Weighted Anderson clusters for a spin-½ Heisenberg strip with three sites, two triangles and two pentagons per cell

Each cell n ∈ ℤ has spins aₙ, bₙ and cₙ of length ½ (ħ = 1), and

H = Σₙ [−aₙ·bₙ + aₙ·aₙ₊₁ − aₙ·bₙ₊₁ − bₙ·aₙ₊₁ − bₙ·cₙ − cₙ·cₙ₊₁].

Bound the ground-state energy per cell, e, by sharing each coupling among its copies in a finite cluster, equally and then optimally.

Gaps come from the printed, rounded bounds.

If the translates of K add up to H, then e is at least K's lowest level. All bounds are verified and rounded outwards. On the consecutive sites a₁, b₁, c₁, a₂, b₂, c₂ (written a₁…c₂), equal shares give

K = −(1/2) (a₁·b₁ + a₂·b₂ + b₁·c₁ + b₂·c₂) + a₁·a₂ − a₁·b₂ − b₁·a₂ − c₁·c₂.

The sectors of K begin at −0.831 for total spin 0 (5 multiplets), −1.131 for 1 (9), −1.300 for 2 (5) and −1 for 3 (1). The lowest is a root of 16λ³ + 16λ² − 7λ − 1. So e ≥ −1.300.

On a₁…a₃, equal shares give

K = −(1/2) (a₁·b₁ + a₂·b₂ + b₁·a₂ + b₂·a₃ + b₁·c₁ + b₂·c₂) + (1/2) (a₁·a₂ + a₂·a₃) − a₁·b₂ − c₁·c₂.

The sectors of K begin at −0.916 for total spin ½ (14 multiplets), −1.056 for 3/2 (14), −1.314 for 5/2 (6) and −1 for 7/2 (1). So e ≥ −1.314.

The lowest multiplet has ⟨a₁·b₁⟩ = 0.19 and ⟨a₂·b₂⟩ = −0.06; ⟨a₁·a₂⟩ = −0.20 and ⟨a₂·a₃⟩ = −0.68; ⟨b₁·a₂⟩ = 0.067 and ⟨b₂·a₃⟩ = 0.085; ⟨b₁·c₁⟩ = 0.245 and ⟨b₂·c₂⟩ = 0.249. To first order, moving part of a positive coupling to a copy with a higher mean, or of a negative coupling to a copy with a lower mean, raises the level. Optimizing and rounding gives

K = −0.25 a₁·b₁ − 0.75 a₂·b₂ + 0.75 a₁·a₂ + 0.25 a₂·a₃ − a₁·b₂ − 0.75 b₁·a₂ − 0.25 b₂·a₃ − 0.75 b₁·c₁ − 0.25 b₂·c₂ − c₁·c₂.

The sectors of K begin at −1.080 for total spin ½, −1.163 for 3/2, −1.215 for 5/2 and −1 for 7/2. So e ≥ −1.215. This cluster's −1.213 in the table below uses the shares before rounding.

Matrix-product states of bond dimension χ give e ≤ −1.113 (χ = 2), −1.125 (χ = 4) and −1.128 (χ = 8 to 48). For 11 of the 24 clusters tried, picked by their results, the table has the lower bound with equal shares, that level's total spin, and the bound with optimized shares. A gap is the distance to −1.128 as a fraction of |e| ≈ 1.128.

cluster | spins | states | equal shares | total spin | gap | optimized | gap | time
a₁…c₂ | 6 | 64 | −1.300 | 2 | 15% | −1.300 | 15% | 0.02 s
a₁…a₃ | 7 | 128 | −1.314 | 5/2 | 16% | −1.213 | 7.5% | 0.05 s
a₁…b₃ | 8 | 256 | −1.228 | 3 | 8.9% | −1.206 | 6.9% | 0.08 s
a₁…c₃ | 9 | 512 | −1.227 | 7/2 | 8.8% | −1.205 | 6.8% | 0.1 s
a₁…a₄ | 10 | 1024 | −1.222 | 4 | 8.3% | −1.159 | 2.7% | 0.3 s
a₁…b₄ | 11 | 2048 | −1.176 | 9/2 | 4.3% | −1.156 | 2.5% | 0.5 s
b₁…c₄ | 11 | 2048 | −1.257 | 9/2 | 11% | −1.204 | 6.7% | 2 s
c₁…a₅ | 11 | 2048 | −1.222 | 9/2 | 8.3% | −1.159 | 2.7% | 1 s
a₁…c₄ | 12 | 4096 | −1.176 | 5 | 4.3% | −1.156 | 2.5% | 2 s
a₁…a₅ | 13 | 8192 | −1.197 | 9/2 | 6.1% | −1.150 | 2.0% | 4 s
a₁…b₅ | 14 | 16384 | −1.172 | 5 | 3.9% | −1.148 | 1.8% | 16 s

So −1.148 ≤ e ≤ −1.128. The lower bound comes from the row a₁…b₅, whose shares are listed below. Optimized, a₁…a₄ already beats the −1.172 of 14 spins with equal shares. On a₁…b₄ optimizing gains 0.020. With the rest kept equal, reweighting aₙ·bₙ, aₙ·bₙ₊₁, bₙ·aₙ₊₁, bₙ·cₙ and cₙ·cₙ₊₁ alone recovers 94% of the unrounded gain; aₙ·aₙ₊₁ alone, 28% (separate gains need not add up).

On a₁…b₅, the rounded shares below, listed from left to right, prove e ≥ −1.148. At the optimum, some state of the lowest level gives all copies of a term one mean. The means are uncertified.

term | copies' means at equal shares | new shares | common mean at the optimum | trial state
aₙ·bₙ | 0.06, −0.06, 0.005, −0.07, 0.05 | −0.086, −0.243, −0.342, −0.243, −0.086 | 0.004 | 0.032
aₙ·aₙ₊₁ | −0.50, −0.34, −0.35, −0.49 | 0.154, 0.346, 0.346, 0.154 | −0.364 | −0.298
aₙ·bₙ₊₁ | 0.15, 0.14, 0.18, 0.08 | −0.16, −0.345, −0.33, −0.165 | 0.148 | 0.155
bₙ·aₙ₊₁ | 0.06, 0.18, 0.14, 0.16 | −0.165, −0.33, −0.345, −0.16 | 0.148 | 0.155
bₙ·cₙ | 0.25, 0.24, 0.22, 0.24 | 0, −0.263, −0.473, −0.264 | 0.237 | 0.240
cₙ·cₙ₊₁ | 0.25, 0.25, 0.25 | 0, −0.5, −0.5 | 0.247 | 0.248

Periodic rings have the uncertified energies per cell −1.0000 for 3 cells (above [−1.148, −1.128]), −1.1498 for 4 (below) and −1.0922 for 5 (above).

With coupling J on aₙ·bₙ, aₙ·bₙ₊₁, bₙ·aₙ₊₁, bₙ·cₙ and cₙ·cₙ₊₁, the cluster a₁…a₃ has these rounded best shares. The upper bounds use χ ≤ 16.

J | equal-share bound | shares of aₙ·bₙ | aₙ·aₙ₊₁ | bₙ·aₙ₊₁ | bₙ·cₙ | e ≥ | e ≤
−0.25 | −0.692 | −0.08, −0.17 | 0.56, 0.44 | −0.26, 0.01 | −0.14, −0.11 | −0.657 | −0.585
−0.5 | −0.892 | −0.1, −0.4 | 0.6, 0.4 | −0.4, −0.1 | −0.3, −0.2 | −0.835 | −0.750
−1.5 | −1.763 | −0.5, −1 | 0.75, 0.25 | −0.75, −0.75 | −0.75, −0.75 | −1.625 | −1.624999
−2 | −2.25 | −1, −1 | 0.5, 0.5 | −1, −1 | −1, −1 | −2.25 | −2.249999